The spin of four strongly repelling electrons on a heptagonal bipyramid

The nine sites have one orbital each, and the 21 bonds are 1–2–…–8, 1–7, 1–8, 1–9, 2–8, 2–9, 3–8, 3–9, 4–8, 4–9, 5–8, 5–9, 6–8, 6–9 and 7–9. The Hamiltonian is H = −t Σ hᵢⱼ + U Σ nᵢ↑nᵢ↓, where hᵢⱼ = Σσ (c†ᵢσ cⱼσ + h.c.) hops along a bond. Here t = 1, so energies are in units of t.

This finite Hubbard model holds four electrons, and E(S) is its lowest energy with total spin S. Which spin does the ground state have at large U, and from which U on can that be proved?

Each U that suffices for the proof is rounded up, as are bounds marked ≤. Ratios come from the printed numbers.

The one-electron levels are −4.87298, −1.24698 (twice), 0, 0.44504 (twice), 1.80194 (twice) and 2.87298. The fully polarized state fills the lowest four, for an energy of −7.3669 at any U. Let T be the hopping, P project on states with no doubly occupied site, and Q = 1 − P. At U = ∞ only PTP is left.

S | multiplets in P | in Q | lowest of T | lowest of PTP
0 | 252 | 288 | −12.2399 | −8.9872
1 | 378 | 252 | −12.2399 | −9.4396
2 | 126 | 0 | −7.3669 | −7.3669

The triplet wins at U = ∞, and since that state feels no repulsion, its energy E* ≈ −9.4396 is an upper bound at every U. For another spin, let γ be the height of PTP above E*, and κ the depth of T below E*, so that Q(H − E*)Q ≥ U − κ. With B = QTP, the Schur complement shows that this spin lies above E* once U > κ + ‖B(PTP − E*)⁻¹B†‖, and more crudely once U > κ + ‖B‖²/γ. For S = 0 the crude value is about 2.8003 + 30.10/0.4524. Keeping all of QHQ gives the exact U at which the spin passes E*. Each value is rounded up and verified (0.3 s in all), and covers every larger U. S = 2 has no states in Q, and stays above E*.

S | κ | γ | ‖B‖² | U that suffices: crude | with the resolvent | with all of QHQ
0 | 2.8003 | 0.4524 | 30.10 | 69.4 | 47.2 | 39

So the ground state is a triplet for every U ≥ 39. The crude test asks for 1.78 times that, and the resolvent for 1.21 times. The triplet's own energy is lower at finite U, and an upper bound found at one U holds for all smaller U. Using it in place of E* extends the proof a step at a time.

from U | E(1) ≤ | first other spin to reach it | proved down to U
39 | −9.8697 | 0 | 17.4
17.4 | −10.2771 | 0 | 10.1
10.1 | −10.6557 | 0 | 6.38
6.38 | −11.0026 | 0 | 4.2
4.2 | −11.3009 | 0 | 2.82
2.82 | −11.5451 | 0 | 1.91
1.91 | −11.7367 | 0 | 1.3
1.3 | −11.8813 | 0 | 0.89

Together these prove S = 1 for all U ≥ 0.89, where we stop. Uncertified values of E(S) − E*, for the spins that depend on U, are:

U | S = 0 | S = 1
1 | −2.399 | −2.518
2 | −2.077 | −2.277
5 | −1.420 | −1.741
10 | −0.839 | −1.224
20 | −0.337 | −0.753
50 | 0.091 | −0.344
100 | 0.263 | −0.180

Other electron numbers N < 9 go the same way, where no spin has over 2600 multiplets.

N | E* | other S | κ | γ | ‖B‖² | U with the resolvent | with all of QHQ
2 | −8.4480 (S = 0) | 1 | −2.3280 | 2.3280 | 0.00 | 0 | 0
3 | −9.0191 (S = 1/2) | 3/2 | −1.6522 | 1.6522 | 0.00 | 0 | 0
5 | −8.6474 (S = 1/2) | 3/2 | 3.5925 | 0.3449 | 25.70 | 63.2 | 55.7
5 | the same | 5/2 | −1.7255 | 1.7255 | 0.00 | 0 | 0